Contact forces on a line: energy bounds for AAAABB with masses 1 : 3

Particles on a continuous line, at zero total momentum, have H = Σpᵢ²/2mᵢ − Σgᵢⱼ δ(xᵢ − xⱼ), with ħ = 1, masses m_A = 1 and m_B = 3, and couplings g_AA = 0, g_AB = 1 and g_BB = 3. Like particles are bosons. Bound the bottom E of the spectrum of AAAABB, and test its stability.

Bounds given as decimals are rounded outwards (lower ones down, upper ones up), and decimal values of ε down. Percentages come from the printed numbers.

Pairs. If the kinetic energy is shared out as Σaᵢⱼpᵢⱼ², with pᵢⱼ conjugate to xᵢ − xⱼ, each attractive pair contributes at least −g²/4a. With μ the reduced mass, the naive a = 1/(10μ) drops the pairs' overall motion, and Hall and Post's a = (mᵢ + mⱼ)/(2μΣm) does not. Their optimized version also mixes spectators' momenta into each pᵢⱼ (particles are numbered alphabetically). Percentages are gaps to the best upper bound, relative to its size.
The attractive pairs AB and BB get a = (2/15, 1/15) and E ≥ 8 × (−15/8) − 135/4 = −195/4 (286%), or a = (4/15, 1/5) and E ≥ 8 × (−15/16) − 45/4 = −75/4 (48%). With p₁₅ = (p₁ − p₅)/2 − (29/72)(p₂ + p₃ + p₄) − (7/16)p₆ and p₅₆ = (p₅ − p₆)/2, the shares can be a = (0.3061, 0.3237), rounded down, and E ≥ −13.49 (6.8%).

Orderings. Cut space into the orderings of the particles, and split each contact's g into shares y and y′ for the two orderings that meet there. In one ordering, give the particles numbers u that step up by y from left to right. Completing the squares |∂ᵢΨ + 2mᵢuᵢΨ|², with Σmu shifted to 0, absorbs those shares and leaves the energy ε = −2[Σmu² − (Σmu)²/Σm], so E ≥ min ε. One choice is y = g/2. Another is Barta's, 2mᵢuᵢ = −∂ᵢ ln ψ for ψ = exp(−Σκᵢⱼ|xᵢ − xⱼ|) with κ = μg, and then ε is ψ's local energy. Mirror images are counted together.
Here κ = 0 (AA), 3/4 (AB) and 9/2 (BB).
ordering | ε for y = g/2 | 2mu from ψ | its ε
AAAABB | −57/4 | −3/2, −3/2, −3/2, −3/2, −3/2, 15/2 | −57/4
AAABAB | −36/5 | −3/2, −3/2, −3/2, −3, 0, 15/2 | −57/4
AAABBA | −18 | −3/2, −3/2, −3/2, −3, 6, 3/2 | −12
AABAAB | −31/5 | −3/2, −3/2, −9/2, 0, 0, 15/2 | −15
AABABA | −44/5 | −3/2, −3/2, −9/2, 0, 6, 3/2 | −51/4
AABBAA | −77/4 | −3/2, −3/2, −9/2, 9/2, 3/2, 3/2 | −45/4
ABAAAB | −24/5 | −3/2, −6, 0, 0, 0, 15/2 | −33/2
ABAABA | −7 | −3/2, −6, 0, 0, 6, 3/2 | −57/4
BAAAAB | −3 | −15/2, 0, 0, 0, 0, 15/2 | −75/4
Halving is limited by AABBAA, where u = (0, 0, 1/2, 2, 5/2, 5/2) and E ≥ −2[101/4 − (25/2)²/10] = −77/4 (52%). Barta's choice is limited by BAAAAB, and gives E ≥ −75/4 (48%).

Best shares. Maximizing min ε, with y + y′ ≥ g at each contact, is a convex problem, whose solution is rounded here. The last column compares its multipliers with the orderings' probabilities in the best one-term trial state, each rounded so that they add up to 1.
ordering | y | ε | probability
AAAABB | 0, 0, 0, 0.362, 1.5 | −12.69 | 0.113 / 0.096
AAABAB | 0, 0, 0.224, 0.638, 1.017 | −12.69 | 0.083 / 0.074
AAABBA | 0, 0, 0.238, 1.5, −0.017 | −12.69 | 0.303 / 0.313
AABAAB | 0, 0.095, 0.776, 0, 1.02 | −12.69 | 0.050 / 0.045
AABABA | 0, 0.104, 0.762, 0.889, −0.02 | −12.69 | 0.184 / 0.189
AABBAA | 0, 0.111, 1.5, 0.111, 0 | −12.69 | 0.199 / 0.222
ABAAAB | −0.028, 0.905, 0, 0, 1.024 | −12.69 | 0.023 / 0.019
ABAABA | −0.024, 0.896, 0, 0.896, −0.024 | −12.68 | 0.042 / 0.040
BAAAAB | 1.028, 0, 0, 0, 1.028 | −12.69 | 0.003 / 0.002
So E ≥ −12.69, and with six decimals in y, E ≥ −12.686 (0.39%, 0.09 s).

Upper bounds. The state exp(−Σ c × gap between neighbours) is continuous if each rate c depends only on the two groups that the gap separates, and an ordering then has weight Π1/c, as does its mirror image.
Barta's ψ has c = 3/2 (A|AAABB), 15/2 (B|AAAAB), 3 (AA|AABB), 15/2 (AB|AAAB), 6 (BB|AAAA), 9/2 (AAA|ABB) and 15/2 (AAB|AAB), and the weighted mean of its ε gives E ≤ −12.57. Rates (1.7, 7.2, 3.2, 7.5, 5.8, 4.6, 7.6) give −12.623, and a sum of six such terms gives −12.637 (5.7 s).

Result. The same method bounds the fragments, whose energies are the break-up thresholds. For the whole cluster, −12.686 ≤ E ≤ −12.637. The thresholds obey E(AAABB) ≥ −11.180, E(AABB) + E(AA) ≥ −9.688, E(ABB) + E(AAA) ≥ −8.210 and E(AAAA) + E(BB) ≥ −6.750, and the rest are no lower than the last, so AAAABB is stable by at least 1.4.